The one-dimensional soft-Coulomb model of [Li–H–Li]³⁺

Four electrons on a continuous line repel by w(r) = 1/√(r² + 1), in atomic units. Fixed nuclei of charges 3, 1 and 3 at x = −2, 0 and 2 attract each with v(x) = −3/√((x + 2)² + 1) − 1/√(x² + 1) − 3/√((x − 2)² + 1). E is the lowest singlet, and E′ the lowest triplet. Nuclear repulsion is not included.

Bounds, including those on v and orbital energies, are rounded outwards (lower ones down, upper ones up). Gaps come from the printed numbers.

Cutting the line at ±9 with Neumann conditions can only lower E, and v ≥ −0.807 outside. With one, two, three or four electrons out there, their repulsion dropped and the rest bounded as below, the energy is at least −9.650 − 0.807 = −10.457, −7.028 − 2 × 0.807 = −8.642, −3.752 − 3 × 0.807 = −6.173 or −4 × 0.807 = −3.228. So a lower bound for |x| < 9 holds on the whole line, up to −10.457.

At the nuclei, v(0) = −3/√5 − 1 − 3/√5 = −3.683 and v(2) = −3/√17 − 1/√5 − 3 = −4.175. Inside the cuts, orbitals 1 to 6 have energies of at least −3.752, −3.560, −2.959, −2.369, −1.891, −1.496. Dropping w gives E ≥ −2 × 3.752 − 2 × 3.560 = −14.624.

A preliminary trial state gives E ≤ −11.81. Bazley's inequality w ≥ P[P(w + c)⁻¹P]⁻¹P − c holds for any projection P and shift c > 0. If P keeps the orbital products with energy under the cutoff −11.81 + 6c, all others stay at or above −11.81, and a finite matrix gives the bound. Projected singly, the pairs in the orbitals (1,1,2,2), even or odd under exchange, would trade means for harmonic means:
pair | number | ⟨w⟩ | 1/⟨1/(w + 0.1)⟩ − 0.1
(1,1) even | 1 | 0.589 | 0.496
(1,2) odd | 3 | 0.546 − 0.198 ≈ 0.348 | 0.320
(1,2) even | 1 | 0.546 + 0.198 ≈ 0.744 | 0.683
(2,2) even | 1 | 0.547 | 0.421
First order is about −14.624 + 0.589 + 3 × 0.348 + 0.744 + 0.547 ≈ −11.700. The cutoff −11.21 keeps 58 singlets and gives −11.825. The best trial state's main configurations in the first eight orbitals have these uncertified weights.
orbitals | energy | in that matrix's lowest state | in the best trial state
(1,1,2,2) | −2 × 3.752 − 2 × 3.560 = −14.624 | 0.9015 | 0.9005
(1,2,2,3) | −3.752 − 2 × 3.560 − 2.959 = −13.831 | 0.0618 | 0.0603
(1,1,2,4) | −2 × 3.752 − 3.560 − 2.369 = −13.433 | 0.0275 | 0.0279
(1,2,2,5) | −3.752 − 2 × 3.560 − 1.891 = −12.763 | 0.0035 | 0.0039
(1,1,3,3) | −2 × 3.752 − 2 × 2.959 = −13.422 | 0.0021 | 0.0023
(1,1,2,6) | −2 × 3.752 − 3.560 − 1.496 = −12.560 | 0.0007 | 0.0009
(1,2,3,4) | −3.752 − 3.560 − 2.959 − 2.369 = −12.640 | 0.0006 | 0.0008
all others | – | 0.0023 | 0.0034

Rayleigh–Ritz with walls at ±9 gives upper bounds, and gaps are relative to w's effect, 2.81.
c | cutoff | Neumann states | lower | upper | gap | time
0.1 | −11.21 | 58 | −11.825 | −11.811 | 0.50% | 40 ms
0.3 | −10.01 | 160 | −11.8179 | −11.8131 | 0.17% | 70 ms
0.7 | −7.61 | 795 | −11.81464 | −11.81372 | 0.033% | 0.34 s
So −11.81464 ≤ E ≤ −11.81372. Removing electrons in turn (the least spin is lowest, by Lieb–Mattis) leaves [Li–H–Li]⁴⁺ in [−9.64905, −9.64890], costing 2.16467 to 2.16574, then [Li–H–Li]⁵⁺ in [−7.02794, −7.02793], costing 2.62096 to 2.62112, then [Li–H–Li]⁶⁺ in [−3.75166, −3.75165], costing 3.27627 to 3.27629.

The same method encloses the other state.
state | bound without w (inside the cuts) | main orbitals and weight | lower | upper | minus E
lowest triplet | −14.023 | (1,1,2,3), 88% | −11.25529 | −11.25435 | [0.55843, 0.56029]

Moving the three nuclei gives:
spacings | nuclear repulsion | that plus E | E′ − E
1, 1 | 6w(1) + 9w(2) = 8.2676 | [−5.7786, −5.7770] | [0.6848, 0.6882]
1.5, 1.5 | 6w(1.5) + 9w(3) = 6.1743 | [−6.6366, −6.6354] | [0.6190, 0.6228]
2, 2 | 6w(2) + 9w(4) = 4.866102 | [−6.94854, −6.94761] | [0.55843, 0.56029]
2.5, 2.5 | 6w(2.5) + 9w(5) = 3.9934 | [−7.0758, −7.0736] | [0.5077, 0.5144]
3.5, 3.5 | 6w(3.5) + 9w(7) = 2.9211 | [−7.2001, −7.1936] | [0.4846, 0.4958]
The total falls at each step outwards.